Sums of squares for a spin-½ chain with YIY, XZ and ZX terms

Each site n ∈ ℤ has a spin ½, with Pauli matrices Xₙ, Yₙ, Zₙ, and

H = Σₙ [YₙYₙ₊₂ + 0.5 (XₙZₙ₊₁ + ZₙXₙ₊₁)].

Bound the ground-state energy per site, e, by writing H as a constant plus squares.

Bounds are rounded outwards (lower ones down, upper ones up). Gaps come from the printed numbers.

Term by term, e ≥ −2. Anticommuting terms do better, with a term shared among its translates where that helps: (0.25X₁Z₂ + 0.25X₂Z₃)² = 0.125 and (Y₁Y₃ + 0.25Z₁X₂ + 0.25Z₂X₃)² = 1.125, so e ≥ −√0.125 − √1.125 ≥ −1.415.

A square A†A has a nonnegative mean, and a Pauli string's lies in [−1, 1]. Write ≃ for equality once summed over translates.
A = 5 + 2X₁Z₂ + 2X₂Z₃ + 4Y₁Y₃ has A†A = 49 + 20X₁Z₂ + 20X₂Z₃ + 40Y₁Y₃ ≃ 49 + 40X₁Z₂ + 40Y₁Y₃.
B = 5 + 2Z₁X₂ + 2Z₂X₃ + 4Y₁Y₃ has B†B = 49 + 20Z₁X₂ + 20Z₂X₃ + 40Y₁Y₃ ≃ 49 + 40Z₁X₂ + 40Y₁Y₃.
The summand of H is then ≃ 0.0125 A†A + 0.0125 B†B − 1.225, so e ≥ −1.225.

A better choice:
C = X₁Z₂ − Z₁X₂ − X₂Z₃ + Z₂X₃ + 4X₁X₃ − 4Z₁Z₃ has C†C = 36 + 8X₁Z₂ − 2Y₁Y₂ + 8Z₁X₂ + 8X₂Z₃ − 2Y₂Y₃ + 8Z₂X₃ + 2X₁X₃ + 32Y₁Y₃ + 2Z₁Z₃ ≃ 36 + 16X₁Z₂ − 4Y₁Y₂ + 16Z₁X₂ + 2X₁X₃ + 32Y₁Y₃ + 2Z₁Z₃.
D = 5 + 2X₂Z₃ + 2Z₃X₄ − 4X₁X₃ + 3Z₁Z₃ + 4Y₃Y₅ has D†D = 74 + 12Z₁X₂ + 20X₂Z₃ + 20Z₃X₄ − 40X₁X₃ + 24Y₁Y₃ + 30Z₁Z₃ + 8X₂X₄ + 40Y₃Y₅ + 12Z₁X₄ ≃ 74 + 20X₁Z₂ + 32Z₁X₂ − 32X₁X₃ + 64Y₁Y₃ + 30Z₁Z₃ + 12Z₁X₄.
E = 11 + 2X₂Z₃ + 3Z₂X₃ + 3X₃Z₄ + 2Z₃X₄ − 2Z₁Z₃ + 9Y₃Y₅ has E†E = 232 − 8Z₁X₂ + 44X₂Z₃ + 12Y₂Y₃ + 66Z₂X₃ + 66X₃Z₄ + 12Y₃Y₄ + 44Z₃X₄ − 44Z₁Z₃ + 8X₂X₄ + 18Z₂Z₄ + 198Y₃Y₅ − 8Z₁X₄ ≃ 232 + 110X₁Z₂ + 24Y₁Y₂ + 102Z₁X₂ + 8X₁X₃ + 198Y₁Y₃ − 26Z₁Z₃ − 8Z₁X₄.
The summand of H is then ≃ 0.0137 C†C + 0.0014 D†D + 0.00229 E†E − 1.12808 + 0.0009 X₁Z₂ − 0.00016 Y₁Y₂ + 0.00242 Z₁X₂ − 0.00092 X₁X₃ + 0.01858 Y₁Y₃ − 0.00986 Z₁Z₃ + 0.00152 Z₁X₄, so e ≥ −1.16244, after subtracting the sizes of the leftover strings.

Matrix-product states of bond dimension χ give e ≤ −0.99999 (χ = 2), −1.064 (χ = 4) and −1.068 (χ = 8 to 32). From its unrounded means, the best has ⟨C†C⟩ = 2.0, ⟨D†D⟩ = 7.1 and ⟨E†E⟩ = 18. With their weights these contribute 0.027 + 0.010 + 0.041 = 0.078 to its excess of about 0.094 over −1.16244, and the leftover strings the rest. The best product state found has −1.0000, which puts the correlation energy at about 0.0680. Gaps to −1.068 below are fractions of that.

A semidefinite program finds the best squares built from all strings, of limited length, in a window of sites, with leftover terms of H bounded by their size:

most factors | most sites spanned | window | strings | e ≥ | gap | time
1 | 1 | 4 | 13 | −2 | 14× | 0.01 s
1 | 1 | 12 | 37 | −2 | 14× | 0.01 s
2 | 2 | 4 | 40 | −1.225 | 231% | 0.01 s
2 | 2 | 10 | 112 | −1.119 | 75% | 0.04 s
2 | 3 | 6 | 100 | −1.110 | 62% | 0.04 s
3 | 3 | 4 | 112 | −1.225 | 231% | 0.03 s
3 | 3 | 6 | 208 | −1.091 | 34% | 0.2 s
2 | 3 | 10 | 184 | −1.096 | 41% | 0.2 s
3 | 3 | 8 | 304 | −1.084 | 24% | 0.6 s
3 | 3 | 12 | 496 | −1.080 | 18% | 6 s
3 | 4 | 6 | 397 | −1.087 | 28% | 0.8 s
4 | 4 | 6 | 640 | −1.087 | 28% | 3 s

So −1.080 ≤ e ≤ −1.068. The lower bound comes from the row (3, 3, 12), by a separate certificate that is not printed.

uncertified mean | best row's optimum | trial state
YₙYₙ₊₂ | −0.882 | −0.918
XₙZₙ₊₁ | −0.198 | −0.150
ZₙXₙ₊₁ | −0.198 | −0.150
YₙYₙ₊₁ | 0.052 | 0.038
XₙXₙ₊₂ | 0.171 | 0.074
ZₙZₙ₊₂ | 0.171 | 0.074
ZₙXₙ₊₃ | −0.064 | −0.020